Completing the square for LiH₈¹⁰⁺ as an octagonal pyramid

Nuclei 1–8 (charge 1) are at height z = 0, 0.78 from the z axis, at azimuths 0°, 45°, …, 315°; nucleus 9 (charge 3) is at (0,0,0.48). They are held fixed. An electron in ℝ³, at distances r₁, …, r₉ from them, has H = −½Δ − 1/r₁ − … − 1/r₈ − 3/r₉ in atomic units. We bound its ground energy E from below by an inequality that holds point by point.

Bounds are rounded outwards (lower ones down, upper ones up), and the proved floor on W also leaves a small margin. Gaps, and the percentages of them closed, come from the printed numbers.

For any real vector field F, ‖∇ψ + Fψ‖² ≥ 0 shows that E is at least the infimum of W = V + ½div F − ½|F|², V being H's potential. With unit vectors uᵢ pointing away from the nuclei, div uᵢ = 2/rᵢ. So F = u₁ + u₂ + u₃ + u₄ + u₅ + u₆ + u₇ + u₈ + 3u₉ cancels V exactly, but reaches |F| = 11 far away and proves only E ≥ −60.5.

The point group C₈v makes the sites within {1–8} equivalent. The distances are
site | to 1–8 | to 9
1 | 0.597 (×2), 1.10 (×2), 1.44 (×2), 1.56 | 0.916
9 | 0.916 (×8) | –

Keep those cusps but let F = Σ fᵢuᵢ weaken with tᵢ = rᵢ/(rᵢ + 0.8). Then V + ½div F = Σ [(fᵢ − Zᵢ)/rᵢ + ½uᵢ·∇fᵢ], Zᵢ being the charges. Tuning the coefficients, and then searching among round ones nearby, gives
f₁ = 1 − 2.2t₁ − 6.2t₁² + 1.5t₁(t₂+t₈) + 5.1t₁(t₃+t₇) − 1.6t₁(t₄+t₆) − 3t₁t₅ + 0.8t₁t₉,
f₉ = 3 − 3.3t₉ − 5.9t₉² + t₉(t₁+t₂+t₃+t₄+t₅+t₆+t₇+t₈),
and the others by symmetry. Far away every t is 1, so Σ fᵢ = 8×0.4 + 1.8 = 5 and W = −12.5. At some nearer points, in floating point, with W from the two rounded columns before it:
point | all tᵢ | all fᵢ | V + ½div F | ½F² | W
centroid | 0.49 0.49 0.49 0.49 0.49 0.49 0.49 0.49 0.35 | 0.25 0.25 0.25 0.25 0.25 0.25 0.25 0.25 2.51 | −11.069 | 2.831 | −13.900
midway 1–2 | 0.27 0.27 0.51 0.61 0.65 0.65 0.61 0.51 0.52 | 0.85 0.85 −0.34 −0.27 0.83 0.83 −0.27 −0.34 1.81 | −10.291 | 3.260 | −13.551
midway 1–9 | 0.36 0.44 0.53 0.58 0.60 0.58 0.53 0.44 0.36 | 0.60 0.29 −0.05 0.20 0.43 0.20 −0.05 0.29 2.50 | −10.999 | 2.585 | −13.584
midway 1–3 | 0.41 0.22 0.41 0.54 0.61 0.62 0.61 0.54 0.48 | 0.30 0.95 0.30 −0.42 0.33 0.82 0.33 −0.42 1.97 | −11.148 | 1.914 | −13.062
midway 1–4 | 0.47 0.39 0.39 0.47 0.54 0.57 0.57 0.54 0.41 | 0.15 0.48 0.48 0.15 0.11 0.35 0.35 0.11 2.26 | −11.216 | 2.589 | −13.805
At a nucleus W stays finite, but can depend on the direction of approach: −11.68 ± 1.65 at 1 and −12.27 ± 0.44 at 9. The lowest value that a search finds is −13.950, at the distances 0.80, 0.80, 0.80, 0.80, 0.80, 0.80, 0.80, 0.80, 0.30 from the nuclei. Points prove nothing between them, so interval arithmetic covers space, up to symmetry, with about 60000 boxes, and proves W ≥ −13.96 in all of them and beyond. Hence E ≥ −13.96.

W is concave in the coefficients, so tuning them is a convex problem. The proved floors below come from unrounded coefficients, tuned with a penalty on their size and a margin far away to spare boxes; the last column is the optimum without those, on sample points and uncertified. If ten million boxes give no proof, the penalty is raised, and the table counts only the last try. Gaps are measured from the top of −13.545 ≤ E ≤ −13.532, which 18 Sturmian shells give in 3.0 s.
terms in fᵢ | coefficients | E ≥ | gap/(−E) | boxes | time | optimum
tᵢ | 2 | −17.4 | 29% | 2000 | 1.0 s | −17.3
up to tᵢ² | 4 | −16.8 | 24% | 2000 | 0.6 s | −16.7
up to tᵢ⁴ | 8 | −14.51 | 7.2% | 30000 | 2.1 s | −14.40
up to tᵢ², tᵢtⱼ | 10 | −13.93 | 2.9% | 90000 | 2.6 s | −13.90
up to tᵢ³, tᵢtⱼ | 12 | −13.67 | 1.0% | 500000 | 10 s | −13.66
up to tᵢ⁴, tᵢtⱼ, tᵢ²tⱼ, tᵢtⱼ² | 26 | −13.564 | 0.24% | 7000000 | 113 s | −13.557

From the optimum −16.7, two more powers of tᵢ close 73% of the gap, and the products tᵢtⱼ instead close 88%. Leaving out one product and its symmetric partners lowers the optimum −13.90 to −14.56 for t₁t₉ (0.916 apart), but widens the fourth row's optimal gap by under a fifth for t₁t₂ (0.597 apart), t₁t₃ (1.10 apart), t₁t₄ (1.44 apart) or t₁t₅ (1.56 apart).